Moment hierarchy for the transverse-field Ising ferromagnet on a six-coordinated tetragonal net, J = (−1, −1), h = 2.5

Spins 1/2 with Pauli matrices X, Y, Z sit on an infinite six-coordinated tetragonal net. Its 3D cell has eight sites (A1 to A8), and A7(0,−1,−1) is A7 shifted by (0,−1,−1) cells. Each cell's 24 bonds form two symmetry classes:
class 1, J₁ = −1: A1–A5, A1–A7(0,−1,−1), A2–A3, A2–A8(−1,0,1), A3–A6(−1,0,2), A4–A5(0,1,0), A4–A7, A6–A8 (making chains)
class 2, J₂ = −1: A1–A2, A1–A2(0,0,−1), A1–A6, A1–A6(0,0,1), A2–A4, A2–A4(0,0,1), A3–A5, A3–A5(0,0,1), A3–A7(−1,−1,0), A3–A7(−1,−1,1), A4–A6, A4–A6(0,0,1), A5–A8(−1,−1,0), A5–A8(−1,−1,1), A7–A8, A7–A8(0,0,1) (making one-dimensional strands)
H = Σ J ZᵢZⱼ − h Σ Xᵢ counts each bond once, with h = 2.5. Bound the ground-state energy per site, e.

Bounds and proved ranges are rounded outwards (lower ends down, upper ends up). Gaps and percentages come from the printed numbers.

Let z₁, z₂ be the means of ⟨ZZ⟩ over each class and x that of ⟨X⟩ over the sites. Then e = −z₁ − 2z₂ − 2.5 x. Squares give a first bound. Products are symmetrized, so that anticommuting strings cancel, and a string outside H is bounded by ±1.
Call A1 site 0 and A5, A7(0,−1,−1), A2, A6, A2(0,0,−1), A6(0,0,1) sites 1 to 6, with T₁ = Z₀Z₁+Z₀Z₂, T₂ = Z₀Z₃+Z₀Z₄+Z₀Z₅+Z₀Z₆ and T₃ = X₀. For V = −1.6 + 0.2 T₁ + 0.2 T₂ + T₃,
  0 ≤ V² = 2.56 − 0.64 T₁ − 0.64 T₂ − 3.2 T₃ + 0.04 T₁² + 0.08 T₁T₂ + 0.4 T₁T₃ + 0.04 T₂² + 0.4 T₂T₃ + T₃².
On average T₁ = 2z₁, T₂ = 4z₂, T₃ = x, T₁² ≤ 4, T₁T₂ ≤ 8, T₁T₃ = 0, T₂² ≤ 16, T₂T₃ = 0 and T₃² = 1, so −1.28 z₁ − 2.56 z₂ − 3.2 x ≥ −5.
Multiplying by 0.78125 gives e ≥ −3.9063.

Any state bounds e from above. These repeat a unit along the given cell vectors, perhaps with commuting or disjoint gates on top, so that interval arithmetic can evaluate them on the infinite lattice.
optimized unit | repeated by | e ≤
eight unentangled spins | (1,0,0) (0,1,0) (0,0,1) | −3.5208
eight spins with 24 commuting gates exp(−iθSᶻSᶻ), one a bond, in local axes | (1,0,0) (0,1,0) (0,0,1) | −3.5253
one 16-site cluster | (1,0,0) (0,1,0) (0,0,2) | −3.5234
one 16-site cluster joined by four 4-site gates | (1,0,0) (0,1,0) (0,0,2) | −3.5246

The matrix ⟨P†Q⟩ over any list of operators is positive semidefinite in every state. A ground state averaged over symmetries keeps its energy, so entries can be equated under translations and 16 point operations, and many vanish or coincide by spin symmetries and time reversal. Optimizing over the remaining entries, or moments, is a semidefinite program, whose dual certificate is verified in interval arithmetic. The list is centred on A1, with 1 included, and reach is the sum of an operator's sites' distances from the centre, in bonds. For example, with A1, A5, A2, A7(0,−1,−1) as sites 0 to 3, the matrix's real part includes
P \ Q | Z₀ | Z₁ | Z₂ | Z₃ | iY₀
Z₀ | 1 | z₁ | z₂ | z₁ | x
Z₁ | z₁ | 1 | ⟨Z₁Z₂⟩ | ⟨Z₁Z₃⟩ | 0
Z₂ | z₂ | ⟨Z₁Z₂⟩ | 1 | ⟨Z₂Z₃⟩ | 0
Z₃ | z₁ | ⟨Z₁Z₃⟩ | ⟨Z₂Z₃⟩ | 1 | 0
iY₀ | x | 0 | 0 | 0 | 1

rung | operators added (how many) | moments | e ≥ | relative gap to −3.5253 | uncertified z₁, z₂, x | seconds
1 | X, Y, Z to reach 1 (21); H's own bond strings to reach 1 (6) | 46 | −3.6042 | 2.2% | 0.80, 0.80, 0.48 | <0.1
2 | X, Y, Z to reach 2 (78); H's own bond strings to reach 3 (36) | 428 | −3.5579 | 0.92% | 0.81, 0.81, 0.45 | 0.2
3 | other Pauli strings on bonds to reach 1 (48) | 858 | −3.5361 | 0.31% | 0.82, 0.82, 0.44 | 0.5
4 | X, Y, Z to reach 4 (426); H's own bond strings to reach 5 (120) | 4363 | −3.5306 | 0.15% | 0.82, 0.82, 0.43 | 24

Starting from rung 3's −3.5361, each group of operators is either dropped or extended by one shell, and the extensions' gains were used to choose rung 4:
operators | e ≥ if dropped | next reach (how many) | moments | e ≥ if extended
X, Y, Z | −3.5616 | 3 (204) | 1767 | −3.5319
H's own bond strings | −3.5363 | 5 (120) | 1795 | −3.5361
other Pauli strings on bonds | −3.5579 | not run | – | –
Dropping X, Y, Z costs most, 0.0255 or 236% of that rung's gap. Of the extensions that were run, that of X, Y, Z gains most, 0.0042 or 39% of that rung's gap.

Rung 4 raises the −3.9063 worked out above to −3.5306, with a separate certificate that isn't printed. So −3.5306 ≤ e ≤ −3.5253, which is 0.0045 to 0.0098 below the unentangled state's −3.5208. Quantum Monte Carlo on 1024 sites at temperature 1/10 gives an uncertified −3.5261 ± 0.0008. Minimizing and maximizing a mean under rung 3 and e ≤ −3.5253 bounds it too.
symmetry-averaged mean | rung 4, uncertified | best trial state | proved range
z₁ | 0.818 | 0.822 | 0.757 to 0.865
z₂ | 0.819 | 0.822 | 0.759 to 0.865
x | 0.430 | 0.424 | 0.373 to 0.499
ZZ on A1–A4 (2 steps) | 0.817 | not run | 0.748 to 0.866
ZZ on A1–A1(0,0,1) (2 steps) | 0.815 | not run | 0.748 to 0.866
ZZ on A1–A5(0,0,−1) (3 steps) | 0.813 | not run | 0.740 to 0.867
ZZ on A1–A7 (3 steps) | 0.812 | not run | not run
ZZ on A1–A3(1,0,0) (4 steps) | 0.811 | not run | not run

At other values of h, rung 3 and a state with commuting gates, its repeating unit and angles chosen afresh for each row, give these bounds, beside the rung's uncertified means:
h | e ≥ | e ≤ | relative gap | z₁ | z₂ | x | ZZ on A1–A4
1 | −3.0839 | −3.0834 | 0.016% | 0.97 | 0.97 | 0.17 | 0.97
1.5 | −3.1899 | −3.1880 | 0.060% | 0.94 | 0.94 | 0.26 | 0.94
2 | −3.3408 | −3.3351 | 0.17% | 0.88 | 0.88 | 0.35 | 0.88
3 | −3.7771 | −3.7594 | 0.47% | 0.73 | 0.73 | 0.53 | 0.73
3.5 | −4.0648 | −4.0383 | 0.66% | 0.63 | 0.63 | 0.62 | 0.62
4.5 | −4.7817 | −4.7361 | 0.96% | 0.38 | 0.38 | 0.81 | 0.35